Infinite repulsion and resonating singlets on a graph of seven sites and eleven bonds

N electrons, at most one to a site, have the one-particle Hamiltonian T for each spin. Enclose the lowest eigenvalue E₀ for
  (a) T = (−c₁†c₂ − c₁†c₃ − 2c₂†c₃ − c₂†c₄ − c₂†c₅ − c₂†c₆ − c₂†c₇ − c₃†c₄ − c₅†c₆ − c₅†c₇ − c₆†c₇ + h.c.) − 4c₂†c₂ − 2c₃†c₃ + c₇†c₇; N = 6
  (b) T = (−c₁†c₂ − c₁†c₃ − 2c₂†c₃ − c₂†c₄ − c₂†c₅ − c₂†c₆ − c₂†c₇ − c₃†c₄ − c₅†c₆ − c₅†c₇ − c₆†c₇ + h.c.) − 4c₂†c₂ − 2c₃†c₃; N = 6
  (c) T = (−2c₁†c₂ − c₁†c₃ − 4c₂†c₃ − c₂†c₄ − c₂†c₅ − 2c₂†c₆ − 2c₂†c₇ − 2c₃†c₄ − 2c₅†c₆ − 2c₅†c₇ − 4c₆†c₇ + h.c.) − 10c₂†c₂ − 8c₃†c₃ − 6c₆†c₆ − 6c₇†c₇; N = 6
  (d) T = (−2c₁†c₂ + c₁†c₃ + c₂†c₃ − c₂†c₄ + c₂†c₅ − 2c₂†c₆ − c₂†c₇ − c₃†c₄ + 2c₅†c₆ + c₅†c₇ − 2c₆†c₇ + h.c.) − 10c₂†c₂ − 2c₃†c₃ − 6c₆†c₆; N = 6

Bounds are rounded outwards (lower ones down, upper ones up). Percentages come from the rounded numbers as printed.

(a) Let P remove double occupancy, so that the Hamiltonian is H = PTP, summed over spins. For b = Σ vᵢcᵢ, the positive operator bPb†, summed over spins, acts as 2Σ vᵢ²(1 − nᵢ) minus the cross terms of b†b (Brandt and Giesekus). With b = c₁ + c₂ + c₃, c₂ + c₃ + c₄, c₂ + c₅ + c₆ + c₇, the vᵢ² add to (1, 3, 2, 1, 1, 1, 1), and
  H = Σ bPb† − 20 + 2n₁ + 2n₂ + 2n₃ + 2n₄ + 2n₅ + 2n₆ + 3n₇.
Filling the six sites with the smallest coefficients gives E₀ ≥ −20 + 12 = −8.

Apply every b† of both spins to the vacuum, and then P. Each Pb† annihilates the result, since Pb†P = Pb† and b†² = 0. Up to a common factor, each b†↑b†↓ places one singlet (i,j) = (c†ᵢ↑c†ⱼ↓ + c†ⱼ↑c†ᵢ↓)/√2 with amplitude vᵢvⱼ. Two coverings of the same sites form loops together, and overlap by (−½)^(N/2 − loops). Each row collects the coverings with the same empty sites:
empty sites | state | squared norm
5 | (1,2)(3,4)(6,7) + (1,3)(2,4)(6,7) | 1 + 1 − 1 = 1
6 | (1,2)(3,4)(5,7) + (1,3)(2,4)(5,7) | 1 + 1 − 1 = 1
7 | (1,2)(3,4)(5,6) + (1,3)(2,4)(5,6) | 1 + 1 − 1 = 1
The squares vanish on this state. Its energy is the rest of H with every nᵢ = 1, less the empty sites' coefficients averaged by these norms: ⟨H⟩ = −5 − (2·2 + 3)/3 = −22/3 ≤ −7.3333.

Hence −8 ≤ E₀ ≤ −7.3333, a gap of 50% of the trial energy's depth below the best single configuration (at −6). Numerically (uncertified) E₀ ≈ −7.4318, so the lower bound has 85% of the slack.

(b) With b = c₁ + c₂ + c₃, c₂ + c₃ + c₄, c₂ + c₅ + c₆ + c₇, the vᵢ² add to (1, 3, 2, 1, 1, 1, 1), and
  H = Σ bPb† − 20 + 2n₁ + 2n₂ + 2n₃ + 2n₄ + 2n₅ + 2n₆ + 2n₇.
Filling the six sites with the smallest coefficients gives E₀ ≥ −20 + 12 = −8.

The projected product has the parts
empty sites | state | squared norm
5 | (1,2)(3,4)(6,7) + (1,3)(2,4)(6,7) | 1 + 1 − 1 = 1
6 | (1,2)(3,4)(5,7) + (1,3)(2,4)(5,7) | 1 + 1 − 1 = 1
7 | (1,2)(3,4)(5,6) + (1,3)(2,4)(5,6) | 1 + 1 − 1 = 1
This state is not zero, the squares vanish on it, and it leaves only the costliest sites empty. The bounds meet, so E₀ = −8.

(c) With b = c₁ + 2c₂ + c₃, c₂ + 2c₃ + c₄, c₂ + c₅ + 2c₆ + 2c₇, the vᵢ² add to (1, 6, 5, 1, 1, 4, 4), and
  H = Σ bPb† − 44 + 2n₁ + 2n₂ + 2n₃ + 2n₄ + 2n₅ + 2n₆ + 2n₇.
Filling the six sites with the smallest coefficients gives E₀ ≥ −44 + 12 = −32.

The projected product has the parts
empty sites | state | squared norm
5 | 16(1,2)(3,4)(6,7) + 4(1,3)(2,4)(6,7) | 256 + 16 − 64 = 208
6 | 8(1,2)(3,4)(5,7) + 2(1,3)(2,4)(5,7) | 64 + 4 − 16 = 52
7 | 8(1,2)(3,4)(5,6) + 2(1,3)(2,4)(5,6) | 64 + 4 − 16 = 52
This state is not zero, the squares vanish on it, and it leaves only the costliest sites empty. The bounds meet, so E₀ = −32.

(d) With b = c₁ + 2c₂ − c₃, c₂ + c₃ + c₄, c₂ − c₅ + 2c₆ + c₇, the vᵢ² add to (1, 6, 2, 1, 1, 4, 1), and
  H = Σ bPb† − 32 + 2n₁ + 2n₂ + 2n₃ + 2n₄ + 2n₅ + 2n₆ + 2n₇.
Filling the six sites with the smallest coefficients gives E₀ ≥ −32 + 12 = −20.

The projected product has the parts
empty sites | state | squared norm
5 | 4(1,2)(3,4)(6,7) − 2(1,3)(2,4)(6,7) | 16 + 4 + 8 = 28
6 | −2(1,2)(3,4)(5,7) + (1,3)(2,4)(5,7) | 4 + 1 + 2 = 7
7 | −4(1,2)(3,4)(5,6) + 2(1,3)(2,4)(5,6) | 16 + 4 + 8 = 28
This state is not zero, the squares vanish on it, and it leaves only the costliest sites empty. The bounds meet, so E₀ = −20.